A lower bound worked in full for ethynylketene (C₄H₂O), (4e, 4o)

The model geometry is planar Cs, with these bond lengths in Å: C1–O 1.16; C1–C2 1.31; C2–C3 1.41; C3–C4 1.20; C2–H1 1.08; C4–H2 1.05. Angles: O–C1–C2 180°, C2–C3–C4 180°, C3–C4–H2 180°, C3–C2–C1 123°, H1–C2–C1 119°. H is the Coulomb Hamiltonian of 4 electrons in the 4 natural orbitals of a ¹A′ CASSCF/def2-SVP solution, with 15 inner orbitals (13 a′, 2 a″) kept full.

Orbitals (Cs labels; main atomic weights):
1 (a″): mixed π; O 2p 83%, C1 2p 8%
2 (a′): in-plane π(C1–O); O 2p 69%, C1 2p 29%
3 (a′): in-plane π*(C1–O); C1 2p 61%, O 2p 27%
4 (a″): π*(C1–O, C1–C2); C1 2p 43%, C2 2p 17%, non-valence 24%

With E_pq = Σ_σ a†_pσ a_qσ, and leaving out the constant energy of the nuclei and inner orbitals, H = Σ h_pq E_pq + ½ Σ (pq|rs)(E_pq E_rs − δ_qr E_ps). The integrals below, rounded to whole millihartrees (mEh), define this finite model, whose lower bounds say nothing about the continuum. Those not related to them by permutation symmetry are zero.
h₁₁ = −2397, h₂₂ = −2386, h₃₃ = −1756, h₄₄ = −1435, h₁₄ = −479, h₂₃ = 448
(11|11) = 668, (22|22) = 621, (33|33) = 607, (44|44) = 520, (11|22) = 582, (11|33) = 547, (11|44) = 552, (22|33) = 589, (22|44) = 508, (33|44) = 514
(12|12) = 27, (13|13) = 16, (14|14) = 158, (23|23) = 182, (24|24) = 14, (34|34) = 20
(11|14) = 196, (11|23) = −160, (12|13) = −15, (12|24) = 8, (12|34) = −19, (13|24) = −14, (13|34) = 9, (14|22) = 140, (14|23) = −134, (14|33) = 115, (14|44) = 119, (22|23) = −137, (23|33) = −91, (23|44) = −83, (24|34) = −4

Enclose its lowest singlet energy E by a trial state and a certificate short enough to check.

Energy bounds are rounded outwards (lower ones down, upper ones up), and floors on eigenvalues and the certificate's constant are rounded down. Gaps come from the printed energies.

The determinant Φ with occupations |2200⟩ has E₀ = 2h₁₁ + 2h₂₂ + (11|11) + (22|22) + 4(11|22) − 2(12|12) = −6003. These orthogonal functions have its spin:
E₃₂E₄₁Φ, with squared norm 4 and coupling to Φ −2(13|24) + 4(14|23) = −508
E₃₂²Φ/2, with coupling to Φ (23|23) = 182, lies −2h₂₂ + 2h₃₃ − (22|22) + (33|33) − 4(11|22) + 4(11|33) + 2(12|12) − 2(13|13) = 1128 above it
E₄₁²Φ/2, with coupling to Φ (14|14) = 158
E₃₁²E₄₂²Φ/4, with coupling to Φ 0
On Φ and these, H − E₀ has the lower triangle [0; −508, 6490; 182, −498, 1128; 158, −498, 0, 1506; 0, −508, 158, 182, 2764]. The coefficients 1, 0.06, −0.13, −0.08, 0.02 give E ≤ −6003 − 70.4624/1.0381 ≤ −6070.87. Full CI, which is numerically exact, gives E ≤ −6072.779, so the correlation energy E₀ − E is 69.779 mEh.

On 4 electrons, H is a sum over pairs of K = (h + h′)/3 + v, where h and h′ act on the pair's two electrons and v is their repulsion. A singlet has on average 3 singlet and 3 triplet pairs. Each costs at least K's lowest eigenvalue for its spin (the D condition). The normalized pair 11 has 2×(−2397)/3 + 668 = −930.0, and 12 has (−2397 − 2386)/3 + 582 ± 27. Here are K's blocks, as rounded lower triangles, each with a floor on its eigenvalues that was proved by exact elimination.
Singlet 11, 14, 22, 23, 33, 44: [−930.0; 51.4, −567.3; 27.0, 11.3, −969.7; −21.2, −33.0, 17.4, −609.7; 16.0, 12.7, 182.0, 82.5, −563.7; 158.0, −57.5, 14.0, −5.7, 20.0, −436.7] ≥ −1044.3
Singlet 12, 13, 24, 34: [−985.3; −25.7, −821.3; −11.7, −153.0, −751.7; −148.0, −35.7, 62.3, −529.7] ≥ −1036.7
Triplet 12, 13, 24, 34: [−1039.3; 4.3, −853.3; 27.7, 115.0, −779.7; 120.0, 53.7, 70.3, −569.7] ≥ −1069.6
Triplet 14, 23: [−883.3; −5.0, −973.7] ≥ −974.0
So E ≥ −3×1044.3 − 3×1069.6 = −6341.7, a gap of 385% of the correlation energy.

Holes give the Q condition. The full shell has the Fock elements F₁₁ = −2397 + 668 + 2×582 − 27 + 2×547 − 16 + 2×552 − 158 = 1432, F₂₂ = −2386 + 621 + 2×582 − 27 + 2×589 − 182 + 2×508 − 14 = 1370, F₃₃ = −1756 + 607 + 2×547 − 16 + 2×589 − 182 + 2×514 − 20 = 1933, F₄₄ = −1435 + 520 + 2×552 − 158 + 2×508 − 14 + 2×514 − 20 = 2041, F₁₄ = 329 and F₂₃ = −247, and the energy tr(h + F) = −1198. Its 4 holes have −F for h and the same repulsion, and form 3 singlet and 3 triplet pairs.
Singlet 11, 14, 22, 23, 33, 44: [−286.7; 122.1, −447.7; 27.0, 11.3, −292.3; −21.2, −33.0, −77.3, −330.0; 16.0, 12.7, 182.0, −12.3, −681.7; 158.0, 13.2, 14.0, −5.7, 20.0, −840.7] ≥ −884.8
Singlet 12, 13, 24, 34: [−325.0; −92.7, −558.7; 38.3, −153.0, −615.0; −148.0, 14.3, −4.7, −790.7] ≥ −834.4
Triplet 12, 13, 24, 34: [−379.0; −62.7, −590.7; −22.3, 115.0, −643.0; 120.0, 3.7, 3.3, −830.7] ≥ −862.0
Triplet 14, 23: [−763.7; −5.0, −694.0] ≥ −764.1
So E ≥ −1198 − 3×884.8 − 3×862.0 = −6438.4, a gap of 524%.

Subtracting squares first does better. Let γ_pq = ⟨E_pq⟩ and Γ_pq,rs = Σ_στ ⟨a†_pσ a†_qτ a_sτ a_rσ⟩ = Γ_qp,sr = Γ_rs,pq in a real state, so that ⟨H⟩ = Σ h_pq γ_pq + ½ Σ (pr|qs) Γ_pq,rs. ‖B‖² is ⟨B†B⟩ summed over any spin components, and P†_pq = a†_p↑a†_q↓ + a†_q↑a†_p↓ (one term if p = q).
s₁ = ‖E₂₃ − 0.59E₁₄ + 0.23E₃₂ − 0.19E₄₁‖² = 0.0361γ₁₁ + 0.0529γ₂₂ + γ₃₃ + 0.3481γ₄₄ + 0.3842Γ₁₄,₄₁ + 1.0529Γ₂₃,₃₂ + 0.2242Γ₁₁,₄₄ − 0.6514Γ₁₂,₄₃ − 1.2674Γ₁₃,₄₂ + 0.46Γ₂₂,₃₃
s₂ = ‖P†₂₂ + 0.22P†₁₁ + 0.16P†₃₃ + 0.04P†₄₄‖² = 1.0756 − 0.0484γ₁₁ − γ₂₂ − 0.0256γ₃₃ − 0.0016γ₄₄ + 0.0242Γ₁₁,₁₁ + 0.5Γ₂₂,₂₂ + 0.0128Γ₃₃,₃₃ + 0.0008Γ₄₄,₄₄ + 0.22Γ₁₁,₂₂ + 0.0352Γ₁₁,₃₃ + 0.0088Γ₁₁,₄₄ + 0.16Γ₂₂,₃₃ + 0.04Γ₂₂,₄₄ + 0.0064Γ₃₃,₄₄
s₃ = ‖E₃₄ − 0.99E₂₄ − 0.58E₂₁ − 0.07E₁₂‖² = 0.3364γ₁₁ + 0.0049γ₂₂ + 1.9801γ₄₄ + 1.1484γ₁₄ + 0.3413Γ₁₂,₂₁ + 0.9801Γ₂₄,₄₂ + Γ₃₄,₄₃ + 0.0812Γ₁₁,₂₂ + 1.1484Γ₁₂,₂₄ − 1.16Γ₁₃,₂₄ + 0.1386Γ₁₄,₂₂ − 0.14Γ₁₄,₂₃ − 1.98Γ₂₄,₄₃
s₄ = ‖P†₁₁ + 0.22P†₁₄ + 0.07P†₄₄‖² = 1.1017 − 1.0484γ₁₁ − 0.0533γ₄₄ − 0.4708γ₁₄ + 0.5Γ₁₁,₁₁ + 0.0484Γ₁₄,₁₄ + 0.0484Γ₁₄,₄₁ + 0.00245Γ₄₄,₄₄ + 0.44Γ₁₁,₁₄ + 0.07Γ₁₁,₄₄ + 0.0308Γ₁₄,₄₄
s₅ = ‖P†₁₂ − 0.19P†₁₃ − 0.1P†₃₄‖² = 2.0922 − 1.0361γ₁₁ − γ₂₂ − 0.0461γ₃₃ − 0.01γ₄₄ − 0.038γ₁₄ + 0.38γ₂₃ + Γ₁₂,₁₂ + Γ₁₂,₂₁ + 0.0361Γ₁₃,₁₃ + 0.0361Γ₁₃,₃₁ + 0.01Γ₃₄,₃₄ + 0.01Γ₃₄,₄₃ − 0.38Γ₁₂,₁₃ − 0.38Γ₁₂,₃₁ − 0.2Γ₁₂,₃₄ − 0.2Γ₁₂,₄₃ + 0.038Γ₁₃,₃₄ + 0.038Γ₁₃,₄₃
s₆ = ‖E₁₄ − 0.25E₃₃ − 0.12E₃₂ + 0.1E₄₁‖² = 0.01γ₁₁ + 0.0144γ₂₂ + 0.0625γ₃₃ + γ₄₄ + 0.06γ₂₃ + 1.01Γ₁₄,₄₁ + 0.0144Γ₂₃,₃₂ + 0.0625Γ₃₃,₃₃ + 0.2Γ₁₁,₄₄ − 0.24Γ₁₂,₄₃ − 0.024Γ₁₃,₄₂ − 0.55Γ₁₃,₄₃ + 0.06Γ₂₃,₃₃
s₇ = ‖P†₁₁ − 0.23P†₂₂ + 0.1P†₄₄‖² = 1.0629 − γ₁₁ − 0.0529γ₂₂ − 0.01γ₄₄ + 0.5Γ₁₁,₁₁ + 0.02645Γ₂₂,₂₂ + 0.005Γ₄₄,₄₄ − 0.23Γ₁₁,₂₂ + 0.1Γ₁₁,₄₄ − 0.023Γ₂₂,₄₄
s₈ = ‖E₂₄ − 0.86E₂₁ + 0.51E₃₄ + 0.11E₁₂‖² = 0.7396γ₁₁ + 0.0121γ₂₂ + 1.2601γ₄₄ − 1.72γ₁₄ + 0.7517Γ₁₂,₂₁ + Γ₂₄,₄₂ + 0.2601Γ₃₄,₄₃ − 0.1892Γ₁₁,₂₂ − 1.72Γ₁₂,₂₄ − 0.8772Γ₁₃,₂₄ + 0.22Γ₁₄,₂₂ + 0.1122Γ₁₄,₂₃ + 1.02Γ₂₄,₄₃
s₉ = ‖E₁₃ − 0.18E₂₁‖² = 0.0324γ₁₁ + γ₃₃ + 0.0324Γ₁₂,₂₁ + Γ₁₃,₃₁ − 0.36Γ₁₁,₂₃
s₁₀ = ‖P†₁₃ + 0.18P†₁₂ − 0.09P†₃₄‖² = 2.081 − 1.0324γ₁₁ − 0.0324γ₂₂ − 1.0081γ₃₃ − 0.0081γ₄₄ + 0.18γ₁₄ − 0.36γ₂₃ + 0.0324Γ₁₂,₁₂ + 0.0324Γ₁₂,₂₁ + Γ₁₃,₁₃ + Γ₁₃,₃₁ + 0.0081Γ₃₄,₃₄ + 0.0081Γ₃₄,₄₃ + 0.36Γ₁₂,₁₃ + 0.36Γ₁₂,₃₁ − 0.0324Γ₁₂,₃₄ − 0.0324Γ₁₂,₄₃ − 0.18Γ₁₃,₃₄ − 0.18Γ₁₃,₄₃

In ⟨H⟩ − 280s₁ − 189s₂ − 53s₃ − 219.4s₄ − 87.7s₅ − 214s₆ − 72.5s₇ − 23s₈ − 73.1s₉ − 13s₁₀, these coefficients change:
constant: −1.0756×189 − 1.1017×219.4 − 2.0922×87.7 − 1.0629×72.5 − 2.081×13 ≥ −732.61
γ₁₁: −2397 − 0.0361×280 + 0.0484×189 − 0.3364×53 + 1.0484×219.4 + 1.0361×87.7 − 0.01×214 + 72.5 − 0.7396×23 − 0.0324×73.1 + 1.0324×13 ≈ −2030.5
γ₂₂: −2386 − 0.0529×280 + 189 − 0.0049×53 + 87.7 − 0.0144×214 + 0.0529×72.5 − 0.0121×23 + 0.0324×13 ≈ −2123.48
γ₃₃: −1756 − 280 + 0.0256×189 + 0.0461×87.7 − 0.0625×214 − 73.1 + 1.0081×13 ≈ −2100.49
γ₄₄: −1435 − 0.3481×280 + 0.0016×189 − 1.9801×53 + 0.0533×219.4 + 0.01×87.7 − 214 + 0.01×72.5 − 1.2601×23 + 0.0081×13 ≈ −1866.69
γ₁₄: −958 − 1.1484×53 + 0.4708×219.4 + 0.038×87.7 + 1.72×23 − 0.18×13 ≈ −875.02
γ₂₃: 896 − 0.38×87.7 − 0.06×214 + 0.36×13 ≈ 854.51
Γ₁₁,₁₁: 334 − 0.0242×189 − 0.5×219.4 − 0.5×72.5 ≈ 183.48
Γ₁₂,₁₂: 582 − 87.7 − 0.0324×13 ≈ 493.88
Γ₁₂,₂₁: 27 − 0.3413×53 − 87.7 − 0.7517×23 − 0.0324×73.1 − 0.0324×13 ≈ −98.87
Γ₁₃,₁₃: 547 − 0.0361×87.7 − 13 ≈ 530.83
Γ₁₃,₃₁: 16 − 0.0361×87.7 − 73.1 − 13 ≈ −73.27
Γ₁₄,₁₄: 552 − 0.0484×219.4 ≈ 541.38
Γ₁₄,₄₁: 158 − 0.3842×280 − 0.0484×219.4 − 1.01×214 ≈ −176.33
Γ₂₂,₂₂: 310.5 − 0.5×189 − 0.02645×72.5 ≈ 214.08
Γ₂₃,₃₂: 182 − 1.0529×280 − 0.0144×214 ≈ −115.89
Γ₂₄,₄₂: 14 − 0.9801×53 − 23 ≈ −60.95
Γ₃₃,₃₃: 303.5 − 0.0128×189 − 0.0625×214 ≈ 287.71
Γ₃₄,₃₄: 514 − 0.01×87.7 − 0.0081×13 ≈ 513.02
Γ₃₄,₄₃: 20 − 53 − 0.01×87.7 − 0.2601×23 − 0.0081×13 ≈ −39.96
Γ₄₄,₄₄: 260 − 0.0008×189 − 0.00245×219.4 − 0.005×72.5 ≈ 258.95
Γ₁₁,₁₄: 392 − 0.44×219.4 ≈ 295.46
Γ₁₁,₂₂: 27 − 0.22×189 − 0.0812×53 + 0.23×72.5 + 0.1892×23 ≈ 2.14
Γ₁₁,₂₃: −30 + 0.36×73.1 ≈ −3.68
Γ₁₁,₃₃: 16 − 0.0352×189 ≈ 9.35
Γ₁₁,₄₄: 158 − 0.2242×280 − 0.0088×189 − 0.07×219.4 − 0.2×214 − 0.1×72.5 ≈ 28.15
Γ₁₂,₁₃: −320 + 0.38×87.7 − 0.36×13 ≈ −291.35
Γ₁₂,₂₄: 16 − 1.1484×53 + 1.72×23 ≈ −5.31
Γ₁₂,₃₁: −30 + 0.38×87.7 − 0.36×13 ≈ −1.35
Γ₁₂,₃₄: −28 + 0.2×87.7 + 0.0324×13 ≈ −10.04
Γ₁₂,₄₃: −268 + 0.6514×280 + 0.2×87.7 + 0.24×214 + 0.0324×13 ≈ −16.29
Γ₁₃,₂₄: −38 + 1.16×53 + 0.8772×23 ≈ 43.66
Γ₁₃,₃₄: 18 − 0.038×87.7 + 0.18×13 ≈ 17.01
Γ₁₃,₄₂: −268 + 1.2674×280 + 0.024×214 ≈ 92.01
Γ₁₃,₄₃: 230 − 0.038×87.7 + 0.55×214 + 0.18×13 ≈ 346.71
Γ₁₄,₂₂: 16 − 0.1386×53 − 0.22×23 ≈ 3.59
Γ₁₄,₂₃: −38 + 0.14×53 − 0.1122×23 ≈ −33.16
Γ₁₄,₄₄: 238 − 0.0308×219.4 ≈ 231.24
Γ₂₂,₃₃: 182 − 0.46×280 − 0.16×189 = 22.96
Γ₂₂,₄₄: 14 − 0.04×189 + 0.023×72.5 ≈ 8.11
Γ₂₃,₃₃: −182 − 0.06×214 = −194.84
Γ₂₄,₄₃: −8 + 1.98×53 − 1.02×23 = 73.48
Γ₃₃,₄₄: 20 − 0.0064×189 ≈ 18.79
Sharing each, unrounded, among its equal moments gives new integrals, and a new K.
Singlet 11, 14, 22, 23, 33, 44: [−986.72; 2.68, −934.02; 2.14, 2.54, −987.49; −2.60, −30.58, 7.66, −934.88; 9.35, 12.73, 22.96, 63.64, −824.91; 28.15, −42.73, 8.11, −5.66, 18.79, −726.56] ≥ −990.96
Singlet 12, 13, 24, 34: [−989.65; −3.94, −919.43; −8.49, 67.83, −883.00; −13.16, 36.02, 96.16, −849.34] ≥ −990.94
Triplet 12, 13, 24, 34: [−791.91; −2.58, −772.90; 3.18, −24.18, −761.11; 3.12, −19.01, 22.68, −769.41] ≥ −792.36
Triplet 14, 23: [−581.35; −2.58, −703.09] ≥ −703.15
So E ≥ −732.61 − 3×990.96 − 3×792.36 = −6082.57, a gap of 14%, and with the short trial state −6082.57 ≤ E ≤ −6070.87.

What each square buys, with the weights optimized afresh each time:
square | E ≥ with those up to it | E ≥ with all but it
s₁ | −6200.6 | −6272.5
s₂ | −6184.2 | −6139.0
s₃ | −6164.7 | −6100.4
s₄ | −6147.6 | −6138.0
s₅ | −6120.4 | −6140.1
s₆ | −6103.0 | −6110.8
s₇ | −6099.2 | −6099.7
s₈ | −6092.5 | −6097.8
s₉ | −6084.1 | −6092.2
s₁₀ | −6082.4 | −6084.1

A semidefinite program over all squares of aa, a†a† and a†a (DQG) certifies −6074.424 (a gap of 2.4%, in 0.02 s). Adding T1 and T2′, the sums of two squares of cubic operators whose three-electron terms cancel, gives −6073.053 (a gap of 0.39%, in 0.05 s).